Error bounds on the dipole moment μ_z of GaH₃⁻

GaH₃⁻ has three equal bonds from Ga, spaced evenly about the z axis at the polar angle ∠HGaz, one of them in the yz plane. It has Ga–H = 1.63 Å and ∠HGaz = 72°. Ĥ is the Coulomb Hamiltonian of 7 electrons (28 more are frozen) in 7 orbitals: 7a₁² 5e⁴ 8a₁¹ of Hartree–Fock (ROHF) in aug-cc-pVDZ, and the 3 virtual combinations closest to the STO-3G space. Its rounded integrals define a finite-basis problem, not the continuum one. Energies are in mEh, with totals counted from E(ROHF) = −1924.921 Eh. The spin-averaged Fock levels are 7a₁ −374 (55% on Ga), 5e −203 (64% on H), 8a₁ 103, 9a₁ 629 (52% on Ga) and 6e 651 (65% on Ga). Percentages are uncertified weights of orbitals on sets of like atoms and, below, of vectors in excitations i → a of the ROHF determinant (only the largest are listed).

ψ is the lowest of 404 ²A′ states (in Cs), and A is the dipole moment μ_z, Σqz over all charges q, about the centre of nuclear charge (in D). Operators are projected on these states. Atomic orbitals are the valence STO-3G functions, projected on the active orbitals and Löwdin-orthogonalized. Enclose ⟨A⟩ in ψ from the means E, a and standard deviations σ, Δ of Ĥ, A in trial states φ: configuration interaction truncated by excitation rank. A sharp floor under the second level may be used. Bounds are rounded outwards. Widths are taken from the printed bounds; other table entries, intermediate steps and diagnostics use unrounded values.

As an exception, ratios quoted in the text come from the printed numbers. Bounds on sin θ are rounded up, and the worst-case cos θ down.

The one-electron matrix of A has the rounded eigenvalues −3.4, −2.37 (×2), −2.15, 0.61 (×2), 5.73, and the frozen electrons add 5.91. Filling the unrounded ones from either end with 4 up spins and 3 down spins gives A₋ = −12.6 ≤ A ≤ A₊ = 17.7. Shell by shell, ROHF gives 5.914 (frozen electrons) − 2×1.634 (7a₁) − 4×1.667 (5e) + 4.859 (8a₁) ≈ 0.84. The determinant's Δ² = 2.53² (7a₁ → 8a₁) + 4×1.26² (5e → 6e) + 2×0.471² (7a₁ → 9a₁) + … ≈ 3.66², and its σ² = 193² is 25% 5e² → 6e², 21% 7a₁ 5e → 9a₁ 6e and 14% 5e² → 9a₁². The second ²A′ level (92% 5e → 8a₁), rounded down, is β = 170. A verified Cholesky factorization of Ĥ − β plus a rank-one term proves that only ψ lies below it (this step needs the whole matrix, and is not timed below).

Write ψ = φ cos θ + χ sin θ, with χ ⊥ φ. Any admixture of levels above β adds to the spread of φ's energy, so (Temple, Eckart) tan θ ≤ σ/(β − E), which for CIS is 192.6/(170 + 0.1): at worst, sin θ = 0.750 and cos θ = 0.6614. If B ⪰ 0 has mean b in φ, Cauchy–Schwarz gives ⟨B⟩ ≥ ⟨ψ|B|φ⟩²/b ≥ (b cos θ − Δ sin θ)²/b for a positive bracket (Weinhold). Here a = 0.83 and Δ = 3.647. For B = A + 12.6 the bracket is 13.43×0.6614 − 3.647×0.750 = 6.15, so ⟨A⟩ ≥ −12.6 + 6.15²/13.43 ≈ −9.8. For B = 17.7 − A the bracket is 16.87×0.6614 − 3.647×0.750 = 8.42, so ⟨A⟩ ≤ 17.7 − 8.42²/16.87 ≈ 13.5.

The same steps for each trial state, with the milliseconds taken to find it, give:
φ | dimension | ms | E | σ | a | Δ | sin θ ≤ | lower | upper
ROHF | 1 | <0.1 | 0.0 | 193 | 0.84 | 3.66 | 0.750 | −9.8 | 13.5
CIS | 15 | 0.1 | −0.1 | 193 | 0.83 | 3.65 | 0.750 | −9.8 | 13.5
CISD | 89 | 0.3 | −32.5 | 39.6 | 0.92 | 3.55 | 0.192 | −0.9 | 2.9
CISDT | 239 | 2 | −32.7 | 34.5 | 0.92 | 3.55 | 0.168 | −0.7 | 2.6
CISDTQ | 361 | 4 | −33.3 | 3.66 | 0.92 | 3.54 | 0.0180 | 0.78 | 1.06
CISDTQ5 | 399 | 5 | −33.3 | 2.65 | 0.92 | 3.54 | 0.0131 | 0.82 | 1.02

Every interval contains the ROHF value, 0.838, so the direction of the correlation shift is not decided. ⟨A⟩ is positive, as CISDTQ is the first to prove. The width at CISDTQ5 is 2.4 times 0.0826, the distance from ROHF's 0.8382 to the uncertified true 0.9208.

Diagonalization (uncertified) gives E₀ = −33.27 and ⟨A⟩ = 0.921, and locates the slack. For some of the trial states, the table compares the bound on sin θ that an exact E₀ would allow with the true value, and then shows what the error χ is made of and how much it changes ⟨A⟩:
φ | E − E₀ | Eckart's √((E − E₀)/(β − E₀)) | true sin θ | χ | cosine of χ and (A − a)φ | linear term, sin 2θ ⟨χ, Aφ⟩ | ⟨A⟩ − a
CIS | 33 | 0.41 | 0.17 | 98% doubles | 0.046 | 0.058 | 0.091
CISD | 0.79 | 0.063 | 0.021 | 56% quadruples | 0.031 | 0.0046 | 0.0055
CISDT | 0.54 | 0.052 | 0.016 | 96% quadruples | 0.028 | 0.0032 | 0.0039
CISDTQ | 0.0045 | 0.0047 | 0.0012 | 58% 5-fold excitations | 0.0027 | 2.3×10⁻⁵ | 2.8×10⁻⁵
CISDTQ5 | 0.0021 | 0.0032 | 0.00079 | 99% 6-fold excitations | 0.0037 | 2.1×10⁻⁵ | 2.4×10⁻⁵

At CISD, the bound on sin θ is 9.1 times the truth: it allows for an error only 203 above E₀, while the root-mean-square excitation is 1880. For CISD, (A − a)φ is 96% singles and χ mainly quadruples, and taking the two as parallel overstates the linear term 32-fold.

With CISDTQ5's sin θ ≤ 0.0131, other observables are bounded too:
observable | range | ROHF | a | Δ | lower | upper
spin population of Ga, n↑ − n↓ on that atom for the largest S_z | [−2, 4] | 0.932 | 0.959 | 0.771 | 0.938 | 0.980
local spin of Ga, S² of the electrons in its valence atomic orbitals | [0, 6] | 1.707 | 1.968 | 1.55 | 1.927 | 2.010

Varying Ga–H, with new orbitals, CISDTQ5 gives:
Ga–H | β − E | σ | sin θ ≤ | range | a | Δ | lower | upper
1.40 Å | 217 | 1.87 | 0.00861 | [−11.9, 19.8] | 2.55 | 3.48 | 2.49 | 2.62
1.63 Å | 203 | 2.65 | 0.0131 | [−12.6, 17.7] | 0.92 | 3.54 | 0.82 | 1.02
1.90 Å | 170 | 3.71 | 0.0219 | [−13.3, 16] | −0.77 | 3.75 | −0.94 | −0.59
2.20 Å | 112 | 4.21 | 0.0377 | [−14.1, 15.1] | −2.23 | 4.17 | −2.56 | −1.89
2.60 Å | 53 | 2.83 | 0.0538 | [−15.1, 15.4] | −3.7 | 4.73 | −4.3 | −3.1

So ⟨A⟩ falls at each step from 1.40 Å to 2.60 Å, and it has opposite signs at 1.63 Å and 1.90 Å.